A strict-correlation bound on the ground state of six electrons hopping on 8 sites of a simple cubic lattice

A finite lattice model has six spin-½ electrons, at most two per site. The sites are A (2,0,0), B (0,1,0), C (1,1,0), D (2,1,0), E (3,1,0), F (2,0,1), G (2,1,1), H (3,1,1). The screened pair energy 100 exp(−r/3)/r is rounded to w = 72, 44, 32, 26, 21, 18, 12, 11 at squared distances r² = 1, 2, 3, 4, 5, 6, 9, 10. A pair on one site has w = 110. An attraction −w to each of C, E and H (−110 on the site itself) gives the rounded site energies v = A −120, B −95, C −157, D −188, E −208, F −108, G −160, H −203. With n_i counting the particles on site i, the Hamiltonian is Ĥ = T + Σ v_i n_i + W, where W is the total repulsion and T hops with amplitude −t = −20 along the bonds AD, AF, BC, CD, DE, DG, EH, FG, GH. E₀ is its lowest eigenvalue.

Bounds are rounded outwards (lower ones down, upper ones up). Gaps come from the printed numbers.

The pair energies are
    A   B   C   D   E   F   G   H
A 110  21  44  72  44  72  44  32
B     110  72  26  12  18  21  11
C         110  72  26  32  44  21
D             110  72  44  72  44
E                 110  32  44  72
F                     110  72  44
G                         110  72
H                             110

Upper bounds. Without hopping, the best configuration (list of occupied sites) is BCEEFH, with repulsion 592 and site energy −979, so E₀ ≤ −387. A trial vector from diagonalizing 3136 states of least |S_z| gives E₀ ≤ −487.93, with ⟨n⟩ = A 0.39, B 0.99, C 0.94, D 0.35, E 1.27, F 0.45, G 0.30, H 1.31. Gaps are relative to the 100.93 that hopping gains.

Lower bounds. For any potential u, Ĥ = (T + Σ (v_i + u_i) n_i) + (W − Σ u_i n_i). The first part describes free fermions, and is at least the sum of its lowest filled levels, which are rounded down here. The second is classical, and is at least its minimum over the 784 configurations.
1. Take u = 0. The filled levels sum to −2·237.86 − 2·202.82 − 2·190.94 = −1263.24. The classical minimum is 530, at ABBEFH. So E₀ ≥ −733.24 (gap 243%).
2. Take u = −v, which leaves bare hopping. The filled levels sum to −2·50.92 − 2·23.75 − 2·20.00 = −189.34. The classical minimum is 592 − 979 = −387, at BCEEFH. So E₀ ≥ −576.34 (gap 88%).
3. Take the mean field of the trial occupations, Σ_{j≠i} w_ij ⟨n_j⟩ + 55⟨n_i⟩, rounded and shifted: u = (69, 0, 70, 148, 87, 53, 121, 80). The filled levels sum to −2·147.13 − 2·114.49 − 2·106.32 = −735.88. The classical minimum is 580 − 427 = 153, at ABCEGH. So E₀ ≥ −582.88 (gap 94%).
4. Maximize over u, which is Kohn–Sham theory with the strictly correlated functional, and round: u = (60, 0, 64, 128, 102, 48, 98, 96). The filled levels sum to −2·136.10 − 2·117.28 − 2·95.09 = −696.94. The classical minimum is 580 − 420 = 160, at ABCEGH (tied with BCDEFH). So E₀ ≥ −536.94 (gap 49%).

Before u is rounded, mixtures of the free ground states and of the classical minima share one density, A 0.48, B 1.00, C 1.00, D 0.52, E 1.00, F 0.52, G 0.48, H 1.00 (uncertified). The gap of 49.01 has two sources: the trial vector lies 10.63 above step 4's sum of levels and 38.38 above its classical minimum. Eight of the vector's likeliest configurations are
configuration | repulsion W | Σu | W − Σu above its minimum | probability
BCEEFH | 592 | 412 | 20 | 0.094
ABCEHH | 601 | 418 | 23 | 0.088
BCEFHH | 598 | 406 | 32 | 0.073
ABCEEH | 619 | 424 | 35 | 0.056
BCDEFH | 598 | 438 | 0 | 0.052
ABCEGH | 580 | 420 | 0 | 0.051
BCEEGH | 659 | 462 | 37 | 0.026
BCDEHH | 686 | 486 | 40 | 0.025

Changing the hopping, with u optimized anew and each gap relative to that hopping's gain:
t | E₀ ≥, with u = 0 | E₀ ≥, best u | E₀ ≤ | gap
2 | −668.9 | −395.30 | −388.91 | 335%
5 | −673.2 | −412.10 | −398.43 | 120%
15 | −707.9 | −493.07 | −454.08 | 58%
20 | −733.3 | −536.94 | −487.93 | 49%
50 | −942.7 | −801.79 | −740.77 | 17%
200 | −2313.7 | −2190.06 | −2132.67 | 3.3%